Anticommuting sets for the cluster model in a field on a graph of seven sites and nine bonds

Each site has a spin ½ with Pauli matrices X, Y, Z, and a string is a product of these. Enclose the lowest eigenvalue E₀ of
  (a) H = −2X₁Z₂ − 2Z₁X₂Z₃Z₄Z₅Z₆ − 2Z₂X₃Z₇ − 2Z₂X₄Z₅ − 2Z₂Z₄X₅Z₆ − 2Z₂Z₅X₆Z₇ − 2Z₃Z₆X₇ − 3X₁ − 3X₂ − 3X₃ − 3X₄ − 3X₅ − 3X₆ − 3X₇
  (b) H = −X₁Z₂ − Z₁X₂Z₃Z₄Z₅Z₆ − Z₂X₃Z₇ − Z₂X₄Z₅ − Z₂Z₄X₅Z₆ − 2Z₂Z₅X₆Z₇ − 2Z₃Z₆X₇ − 3X₁ − 2X₂ − X₃ − 2X₄ − 3X₅ − X₆ − 2X₇

Bounds are rounded outwards (lower ones down, upper ones up). Percentages come from the rounded numbers as printed.

(a) Giving each term its own lowest eigenvalue, E₀ ≥ −35. These terms anticommute:
  X₁Z₂ with X₂
  Z₁X₂Z₃Z₄Z₅Z₆ with X₁, X₃, X₄, X₅, X₆
  Z₂X₃Z₇ with X₂, X₇
  Z₂X₄Z₅ with X₂, X₅
  Z₂Z₄X₅Z₆ with X₂, X₄, X₆
  Z₂Z₅X₆Z₇ with X₂, X₅, X₇
  Z₃Z₆X₇ with X₃, X₆
A sum Σ aP of mutually anticommuting strings squares to Σ a², so it is at least −√(Σ a²). Splitting the terms into such groups,
  −3X₂ − 2X₁Z₂ ≥ −√(9 + 4) = −√13
  −3X₃ − 2Z₃Z₆X₇ ≥ −√(9 + 4) = −√13
  −3X₄ − 2Z₂Z₄X₅Z₆ ≥ −√(9 + 4) = −√13
  −3X₅ − 2Z₂X₄Z₅ ≥ −√(9 + 4) = −√13
  −3X₆ − 2Z₁X₂Z₃Z₄Z₅Z₆ ≥ −√(9 + 4) = −√13
  −3X₇ − 2Z₂X₃Z₇ ≥ −√(9 + 4) = −√13
  −3X₁ − 2Z₂Z₅X₆Z₇ ≥ −5 (term by term)
and E₀ ≥ −5 − 6√13 ≥ −26.6334.

Putting a = ⟨P⟩ gives Σ⟨P⟩² ≤ 1 on any such set. These inequalities can be added with weights, even where the sets overlap. The weighted sets
  3 × {X₁Z₂, X₂}
  1 × {Z₂X₄Z₅, X₂}
  2 × {Z₂X₄Z₅, X₅}
  3 × {Z₂Z₄X₅Z₆, X₄}
  1 × {Z₂Z₄X₅Z₆, X₆}
  3 × {Z₁X₂Z₃Z₄Z₅Z₆, X₁}
  1 × {Z₁X₂Z₃Z₄Z₅Z₆, X₃}
  2 × {Z₃Z₆X₇, X₃}
  2 × {Z₃Z₆X₇, X₆}
  3 × {Z₂X₃Z₇, X₇}
  2 × {Z₂Z₅X₆Z₇, X₅}
  1 × {Z₂Z₅X₆Z₇, X₇}
add up to 3⟨X₁Z₂⟩² + 4⟨Z₁X₂Z₃Z₄Z₅Z₆⟩² + 3⟨Z₂X₃Z₇⟩² + 3⟨Z₂X₄Z₅⟩² + 4⟨Z₂Z₄X₅Z₆⟩² + 3⟨Z₂Z₅X₆Z₇⟩² + 4⟨Z₃Z₆X₇⟩² + 3⟨X₁⟩² + 4⟨X₂⟩² + 3⟨X₃⟩² + 3⟨X₄⟩² + 4⟨X₅⟩² + 3⟨X₆⟩² + 4⟨X₇⟩² ≤ 24. By Cauchy–Schwarz, with each squared coupling divided by its coefficient in that sum,
  ⟨H⟩² ≤ 24·(4/3 + 4/4 + 4/3 + 4/3 + 4/4 + 4/3 + 4/4 + 9/3 + 9/4 + 9/3 + 9/3 + 9/4 + 9/3 + 9/4) = 650,
so E₀ ≥ −5√26 ≥ −25.4951.

For an upper bound, take these blocks side by side (unnormalized, with Z = 1 on ↑):
  |↑⟩ + |↓⟩ on site 1, with ⟨X₁⟩ = 1, ⟨Z₁⟩ = 0
  5|↑↑↑⟩ + 2|↑↑↓⟩ + 5|↑↓↑⟩ + 2|↑↓↓⟩ + |↓↑↑⟩ + |↓↑↓⟩ + |↓↓↑⟩ + |↓↓↓⟩ on sites 2, 4 and 5, with ⟨X₂⟩ = 14/31, ⟨Z₂⟩ = 27/31, ⟨X₄⟩ = 1, ⟨X₅⟩ = 22/31, ⟨Z₂Z₅⟩ = ⟨Z₂X₄Z₅⟩ = 21/31, ⟨X₂Z₄Z₅⟩ = ⟨Z₂Z₄X₅⟩ = 0
  6|↑↑↑⟩ + 3|↑↑↓⟩ + 5|↑↓↑⟩ + |↑↓↓⟩ + 5|↓↑↑⟩ + |↓↑↓⟩ + 6|↓↓↑⟩ + 3|↓↓↓⟩ on sites 3, 6 and 7, with ⟨X₃⟩ = ⟨X₆⟩ = 66/71, ⟨Z₆⟩ = 0, ⟨X₇⟩ = 46/71, ⟨X₃Z₇⟩ = ⟨X₆Z₇⟩ = 54/71, ⟨Z₃Z₆⟩ = 19/71, ⟨Z₃Z₆X₇⟩ = 26/71
A term's mean is the product of its parts' means in the blocks. This gives ⟨H⟩ = −2·(27/31) − 2·(27/31)·(54/71) − 2·(21/31) − 2·(21/31)·(54/71) − 2·(26/71) − 3 − 3·(14/31) − 3·(66/71) − 3 − 3·(22/31) − 3·(66/71) − 3·(46/71) ≤ −23.1894.

Hence −25.4951 ≤ E₀ ≤ −23.1894, a gap of 9.9% of the trial energy's depth below the spectrum's mean (at 0). Numerically (uncertified) E₀ ≈ −23.8705, so the lower bound has 70% of the slack. In the numerical ground state the sets have Σ⟨P⟩² ≈ 0.91, 0.65, 0.90, 0.97, 0.88, 1.00, 0.89, 0.98, 0.91, 0.92, 0.79, 0.81. Equality in the bound would need, among other things, ⟨Z₁X₂Z₃Z₄Z₅Z₆⟩ ≈ 0.47, ⟨X₂⟩ ≈ 0.71 and ⟨Z₂Z₄X₅Z₆⟩ ≈ 0.47, where that state has 0.16, 0.55 and 0.29.

(b) Term by term, E₀ ≥ −23. Grouping the terms,
  −3X₁ − Z₁X₂Z₃Z₄Z₅Z₆ ≥ −√(9 + 1) = −√10
  −2X₂ − X₁Z₂ ≥ −√(4 + 1) = −√5
  −2X₄ − Z₂Z₄X₅Z₆ ≥ −√(4 + 1) = −√5
  −3X₅ − 2Z₂Z₅X₆Z₇ ≥ −√(9 + 4) = −√13
  −X₆ − 2Z₃Z₆X₇ ≥ −√(1 + 4) = −√5
  −2X₇ − Z₂X₃Z₇ ≥ −√(4 + 1) = −√5
  −X₃ − Z₂X₄Z₅ ≥ −2 (term by term)
and E₀ ≥ −2 − 4√5 − √10 − √13 ≥ −17.7122.

The weighted sets
  2 × {X₁Z₂, X₂}
  1 × {Z₂X₄Z₅, X₂}
  1 × {Z₂X₄Z₅, X₅}
  3 × {Z₂Z₄X₅Z₆, X₄}
  4 × {Z₁X₂Z₃Z₄Z₅Z₆, X₁}
  2 × {Z₃Z₆X₇, X₃}
  2 × {Z₃Z₆X₇, X₆}
  2 × {Z₂X₃Z₇, X₇}
  4 × {Z₂Z₅X₆Z₇, X₅}
  1 × {Z₂Z₅X₆Z₇, X₇}
add up to 2⟨X₁Z₂⟩² + 4⟨Z₁X₂Z₃Z₄Z₅Z₆⟩² + 2⟨Z₂X₃Z₇⟩² + 2⟨Z₂X₄Z₅⟩² + 3⟨Z₂Z₄X₅Z₆⟩² + 5⟨Z₂Z₅X₆Z₇⟩² + 4⟨Z₃Z₆X₇⟩² + 4⟨X₁⟩² + 3⟨X₂⟩² + 2⟨X₃⟩² + 3⟨X₄⟩² + 5⟨X₅⟩² + 2⟨X₆⟩² + 3⟨X₇⟩² ≤ 22. By Cauchy–Schwarz,
  ⟨H⟩² ≤ 22·(1/2 + 1/4 + 1/2 + 1/2 + 1/3 + 4/5 + 4/4 + 9/4 + 4/3 + 1/2 + 4/3 + 9/5 + 1/2 + 4/3) = 4268/15,
so E₀ ≥ −16.8682.

For an upper bound, start from the state with X₁ = X₂ = X₃ = X₄ = X₅ = X₆ = X₇ = 1. With c = cos θ and s = sin θ, U = exp(iθG/2) has U†PU = cP + i·sPG if P anticommutes with G. Apply U in turn for
  G = Y₃Z₆X₇, c₁ = 21/29, s₁ = 20/29
  G = Z₂Y₅X₆Z₇, c₂ = 24/25, s₂ = 7/25
  G = X₁Y₂, c₃ = 12/13, s₃ = 5/13
Only products of the fixed strings have nonzero means in the starting state, so ⟨X₁Z₂⟩ = c₂s₃ = 24/65, ⟨Z₁X₂Z₃Z₄Z₅Z₆⟩ = ⟨Z₂X₃Z₇⟩ = ⟨Z₂X₄Z₅⟩ = ⟨Z₂Z₄X₅Z₆⟩ = 0, ⟨Z₂Z₅X₆Z₇⟩ = s₂c₃ = 84/325, ⟨Z₃Z₆X₇⟩ = s₁ = 20/29, ⟨X₁⟩ = ⟨X₄⟩ = 1, ⟨X₂⟩ = c₂c₃ = 288/325, ⟨X₃⟩ = ⟨X₆⟩ = c₁ = 21/29, ⟨X₅⟩ = ⟨X₇⟩ = c₂ = 24/25. This gives ⟨H⟩ = −24/65 − 2·(84/325) − 2·(20/29) − 3 − 2·(288/325) − 21/29 − 2 − 3·(24/25) − 21/29 − 2·(24/25) ≤ −15.2860.

Hence −16.8682 ≤ E₀ ≤ −15.2860, a gap of 10% of the trial energy's depth below the spectrum's mean (at 0). Numerically E₀ ≈ −15.9813, so the lower bound has 56% of the slack. In the ground state the sets have Σ⟨P⟩² ≈ 0.88, 0.63, 0.90, 0.98, 1.00, 0.99, 0.97, 0.89, 0.91, 0.85. Equality in the bound would need, among other things, ⟨X₂⟩ ≈ 0.87, ⟨Z₂X₄Z₅⟩ ≈ 0.65 and ⟨Z₂Z₅X₆Z₇⟩ ≈ 0.52, where that state has 0.69, 0.40 and 0.41.